How a Zeeman field on N1 polarizes the rest of azete

Azete, C₃H₃N, is the planar ring N–CH–CH–CH, numbered 1 to 4 in that order. The ring atoms lie on a circle in the yz plane, with z pointing from its centre to N1 and numbers increasing from +z towards +y, and outside bonds are radial. It has N1–C2 = 1.28, C2–C3 = 1.55, C3–C4 = 1.34, C4–N1 = 1.55 and C–H = 1.09 Å. Ĥ is the Coulomb Hamiltonian of 4 π electrons (24 more are frozen) in 4 orbitals: π₁² π₂² of Hartree–Fock (RHF) in cc-pVDZ, and the 2 virtual π combinations closest to the STO-3G space. Its rounded integrals define a finite-basis problem, not the continuum one. Energies are in Eh, with totals counted from E(RHF) = −169.648 Eh. The Fock levels are π₁ −0.521 (34% on N1), π₂ −0.316 (34% on C3), π₃ 0.171 (32% on C2) and π₄ 0.360 (28% on C3). Percentages are uncertified weights of orbitals on atoms and, below, of vectors in excitations i → a of the RHF determinant (only the largest are listed).

ψ is the lowest of 20 ¹A′ states (in Cs), with energy E₀. Let O_b be the π spin S_z on atom b, in Löwdin-orthogonalized projections of the valence STO-3G functions. Adding −εO_a to Ĥ, where a is N1, changes ⟨O_b⟩ by εR_b to first order. Bound R_b, first when b is C3. Bounds are rounded outwards. Widths are taken from the printed bounds; other table entries, intermediate steps and diagnostics use unrounded values.

As an exception, the self-response's ratio to the uncoupled one comes from the printed numbers. Its range is rounded outwards.

R_b = 2⟨f|K⁻¹|g⟩, where K = Ĥ − E₀, and f and g are O_aψ and O_bψ, both triplets. An untimed diagonalization, then verified, supplies ψ and the gap in K ⪰ Δ for each symmetry in which f has a part:
symmetry | states | lowest state | Δ | f consists of | ‖f‖ | ‖g‖ | ⟨f, g⟩
³A′ | 15 | 88% π₂ → π₃ | 0.123 | 29% π₁ → π₃ and 26% π₁ → π₄ | 0.4177 | 0.4177 | 0.0063

For any x and y, with residuals r = f − Kx and s = g − Ky, J = ⟨f, y⟩ + ⟨x, s⟩ is off by ⟨r|K⁻¹|s⟩. As ‖2K⁻¹ − 1/Δ‖ ≤ 1/Δ, R_b lies in 2J + (⟨r, s⟩ ± ‖r‖‖s‖)/Δ (Barnsley–Robinson). With x = y = 0 this is (0.006328 ± 0.4177×0.4177)/0.123 ≈ [−1.37, 1.47]. Taking x = f/ω, with f's mean excitation energy ω = 0.215, and y likewise, gives 0.1177 + (0.05767 ± 0.2438×0.2517)/0.123 ≈ [0.08, 1.09]. Later rows make J stationary in larger spaces: the span of O_cψ over all atoms c, or excitations of the determinant. Widths are relative to the uncertified R_b = 0.486.
x and y | dimension | ms | 2J | centre shift | ± | R_b | relative width | R_a
x = y = 0 | 0 | 0.6 | 0 | 0.051 | 1.418 | [−1.37, 1.47] | 584% | [0.00, 2.84]
x ∝ f, y ∝ g | 1 | 0.6 | 0.118 | 0.469 | 0.499 | [0.08, 1.09] | 208% | [1.62, 2.59]
span of all O_cψ | 3 | 1 | 0.122 | 0.523 | 0.526 | [0.11, 1.18] | 220% | [1.62, 2.67]
singles | 4 | 0.7 | 0.347 | 0.395 | 1.238 | [−0.50, 1.98] | 510% | [1.62, 3.93]
up to doubles | 11 | 0.7 | 0.35 | 0.394 | 1.225 | [−0.49, 1.97] | 506% | [1.64, 3.90]

The 3 vectors made from the correlated ψ give an interval 2.3 times narrower than the 11 excitations of the determinant.

For all atoms, beside the uncertified sum over uncoupled RHF orbitals:
b | bonds from N1 | ⟨f, g⟩ | uncoupled | x ∝ f, y ∝ g | span of all O_cψ | first of all the trial spaces to fix the sign
N1 | 0 | 0.1744 | 0.364 | [1.62, 2.59] | [1.62, 2.67] | x ∝ f, y ∝ g
C2 | 1 | −0.1727 | −0.359 | [−2.54, −1.56] | [−2.62, −1.60] | x ∝ f, y ∝ g
C4 | 1 | −0.0080 | −0.018 | [−1.15, −0.13] | [−1.23, −0.13] | x ∝ f, y ∝ g
C3 | 2 | 0.0063 | 0.013 | [0.08, 1.09] | [0.11, 1.18] | x ∝ f, y ∝ g

The signs provably alternate with the number of bonds. By the best bounds on R_a, the self-response is 4.5 to 7.2 times the uncoupled one.